The order of levels in a quadratic-plus-quartic potential in three dimensions

(a) A particle in three dimensions has H = −∇² + V with V = r⁴/4 + r² (ħ²/2m = 1). Let E(n, ℓ) be the level with n radial nodes and angular momentum ℓ ≥ 0. Place E(1, 0) among the nodeless levels E(0, ℓ).
(b) As in (a), with V = r⁴ + r².
(c) As in (a), with V = 9r⁴ + r².

Bounds are rounded outwards (lower ones down, upper ones up). Percentages come from the rounded numbers as printed.

(a) Sector ℓ = 0. Here ∇²ψ = ψ″ + 2ψ′/r, with weight r². The harmonic potential V₀ = 9r²/4 has levels eₙ = (3/2)(4n + 3). Since
  V − V₀ + 25/16 = r⁴/4 − 5r²/4 + 25/16 = (1/4)(r² − 5/2)² ≥ 0
min–max gives E(1, 0) ≥ 21/2 − 25/16 = 143/16.

Take φ = e^(−3r²/4) and the orthogonal χ = (r² − 1)φ. Matrix elements are taken as (g, Hh) = ∫(g′h′ + Vgh). Averaging over the normalized φ², ⟨rⁿ⁺²⟩/⟨rⁿ⟩ = (n + 3)/3, so ⟨r²⟩ = 1, ⟨r⁴⟩ = 5/3, ⟨r⁶⟩ = 35/9 and ⟨r⁸⟩ = 35/3. Then
  (φ, Hφ) = ⟨r⁴/4 + 13r²/4⟩ = 5/12 + 13/4 = 11/3
  (φ, Hχ) = ⟨r⁶/4 + 3r⁴ − 25r²/4⟩ = 35/36 + 5 − 25/4 = −5/18
  (χ, Hχ) = ⟨r⁸/4 + 11r⁶/4 − 49r⁴/4 + 53r²/4⟩ = 35/12 + 385/36 − 245/12 + 53/4 = 58/9
  ‖χ‖² = ⟨r⁴ − 2r² + 1⟩ = 5/3 − 2 + 1 = 2/3
The Ritz values solve (E − 11/3)(E − 29/3) = 25/216, so E(0, 0) ≤ 20/3 − √(3² + 25/216) = 20/3 − √11814/36 < 3.65 and E(1, 0) ≤ 20/3 + √(3² + 25/216) = 20/3 + √11814/36 < 9.69.

Sector ℓ = 1, where ψ = rf(r) times a harmonic and the weight is r⁴. The state f = e^(−ar²/2) has ⟨rⁿ⁺²⟩/⟨rⁿ⟩ = (n + 5)/(2a), and kinetic energy 5a/2. So ⟨H⟩ = 5a/2 + 35/(16a²) + 5/(2a), which has a minimum near a = 1.48, and a = 3/2 gives E(0, 1) ≤ 15/4 + 35/36 + 5/3 = 115/18 < 6.39.

Sector ℓ = 3, where ψ = r³f(r) times a harmonic and the weight is r⁸. Here H ≥ inf U with U = V + div W − W² and div W = W′ + 8W/r. For W = 3r/2,
  div W = 27/2 and W² = 9r²/4
  U = r⁴/4 − 5r²/4 + 27/2
  U − 191/16 = r⁴/4 − 5r²/4 + 25/16 = (1/4)(r² − 5/2)² ≥ 0
so E(0, 3) ≥ 191/16 > 11.93.

So E(0, 1) < E(1, 0) < E(0, 3), with 8.93 ≤ E(1, 0) ≤ 9.69, a width of 13% of its numerical height above E(0, 0). These bounds don't place E(0, 2). Numerically (uncertified), E(1, 0) ≈ 9.634, E(0, 0) ≈ 3.639, E(0, 1) ≈ 6.372, E(0, 2) ≈ 9.299 and E(0, 3) ≈ 12.397.

(b) Sector ℓ = 0. Here ∇²ψ = ψ″ + 2ψ′/r, with weight r². The harmonic potential V₀ = 4r² has levels eₙ = 2(4n + 3). Since
  V − V₀ + 9/4 = r⁴ − 3r² + 9/4 = (r² − 3/2)² ≥ 0
min–max gives E(1, 0) ≥ 14 − 9/4 = 47/4.

Take φ = e^(−7r²/6) and the orthogonal χ = (r² − 9/14)φ. Averaging over the normalized φ², ⟨rⁿ⁺²⟩/⟨rⁿ⟩ = 3(n + 3)/14, so ⟨r²⟩ = 9/14, ⟨r⁴⟩ = 135/196, ⟨r⁶⟩ = 405/392 and ⟨r⁸⟩ = 10935/5488. Then
  (φ, Hφ) = ⟨r⁴ + 58r²/9⟩ = 135/196 + 29/7 = 947/196
  (φ, Hχ) = ⟨r⁶ + 731r⁴/126 − 185r²/21⟩ = 405/392 + 10965/2744 − 555/98 = −435/686
  (χ, Hχ) = ⟨r⁸ + 325r⁶/63 − 10117r⁴/588 + 1241r²/98⟩ = 10935/5488 + 14625/2744 − 455265/38416 + 11169/1372 = 69381/19208
  ‖χ‖² = ⟨r⁴ − 9r²/7 + 81/196⟩ = 135/196 − 81/98 + 81/196 = 27/98
The Ritz values solve (E − 947/196)(E − 7709/588) = 21025/14406, so E(0, 0) ≤ 5275/588 − √((1217/294)² + 21025/14406) < 4.66 and E(1, 0) ≤ 5275/588 + √((1217/294)² + 21025/14406) < 13.29.

Sector ℓ = 1, where ψ = rf(r) times a harmonic and the weight is r⁴. The state f = e^(−ar²/2) has ⟨rⁿ⁺²⟩/⟨rⁿ⟩ = (n + 5)/(2a), and kinetic energy 5a/2. So ⟨H⟩ = 5a/2 + 35/(4a²) + 5/(2a), which has a minimum near a = 2.09, and a = 2 gives E(0, 1) ≤ 5 + 35/16 + 5/4 = 135/16 < 8.44.

Sector ℓ = 3, where ψ = r³f(r) times a harmonic and the weight is r⁸. Here H ≥ inf U with U = V + div W − W² and div W = W′ + 8W/r. For W = 2r,
  div W = 18 and W² = 4r²
  U = r⁴ − 3r² + 18
  U − 63/4 = r⁴ − 3r² + 9/4 = (r² − 3/2)² ≥ 0
so E(0, 3) ≥ 63/4 = 15.75.

So E(0, 1) < E(1, 0) < E(0, 3), with 11.75 ≤ E(1, 0) ≤ 13.29, a width of 18% of its numerical height above E(0, 0). These bounds don't place E(0, 2). Numerically (uncertified), E(1, 0) ≈ 13.157, E(0, 0) ≈ 4.649, E(0, 1) ≈ 8.380, E(0, 2) ≈ 12.486 and E(0, 3) ≈ 16.904.

(c) Sector ℓ = 0. Here ∇²ψ = ψ″ + 2ψ′/r, with weight r². The harmonic potential V₀ = 16r² has levels eₙ = 4(4n + 3). Since
  V − V₀ + 25/4 = 9r⁴ − 15r² + 25/4 = 9(r² − 5/6)² ≥ 0
min–max gives E(1, 0) ≥ 28 − 25/4 = 87/4.

Take φ = e^(−9r²/4) and the orthogonal χ = (r² − 1/3)φ. Averaging over the normalized φ², ⟨rⁿ⁺²⟩/⟨rⁿ⟩ = (n + 3)/9, so ⟨r²⟩ = 1/3, ⟨r⁴⟩ = 5/27, ⟨r⁶⟩ = 35/243 and ⟨r⁸⟩ = 35/243. Then
  (φ, Hφ) = ⟨9r⁴ + 85r²/4⟩ = 5/3 + 85/12 = 35/4
  (φ, Hχ) = ⟨9r⁶ + 73r⁴/4 − 193r²/12⟩ = 35/27 + 365/108 − 193/36 = −37/54
  (χ, Hχ) = ⟨9r⁸ + 61r⁶/4 − 187r⁴/6 + 445r²/36⟩ = 35/27 + 2135/972 − 935/162 + 445/108 = 895/486
  ‖χ‖² = ⟨r⁴ − 2r²/3 + 1/9⟩ = 5/27 − 2/9 + 1/9 = 2/27
The Ritz values solve (E − 35/4)(E − 895/36) = 1369/216, so E(0, 0) ≤ 605/36 − √((145/18)² + 1369/216) < 8.37 and E(1, 0) ≤ 605/36 + √((145/18)² + 1369/216) < 25.25.

Sector ℓ = 1, where ψ = rf(r) times a harmonic and the weight is r⁴. The state f = e^(−ar²/2) has ⟨rⁿ⁺²⟩/⟨rⁿ⟩ = (n + 5)/(2a), and kinetic energy 5a/2. So ⟨H⟩ = 5a/2 + 315/(4a²) + 5/(2a), which has a minimum near a = 4.06, and a = 4 gives E(0, 1) ≤ 10 + 315/64 + 5/8 = 995/64 < 15.55.

Sector ℓ = 3, where ψ = r³f(r) times a harmonic and the weight is r⁸. Here H ≥ inf U with U = V + div W − W² and div W = W′ + 8W/r. For W = 4r,
  div W = 36 and W² = 16r²
  U = 9r⁴ − 15r² + 36
  U − 119/4 = 9r⁴ − 15r² + 25/4 = 9(r² − 5/6)² ≥ 0
so E(0, 3) ≥ 119/4 = 29.75.

So E(0, 1) < E(1, 0) < E(0, 3), with 21.75 ≤ E(1, 0) ≤ 25.25, a width of 21% of its numerical height above E(0, 0). These bounds don't place E(0, 2). Numerically (uncertified), E(1, 0) ≈ 24.966, E(0, 0) ≈ 8.331, E(0, 1) ≈ 15.420, E(0, 2) ≈ 23.367 and E(0, 3) ≈ 32.019.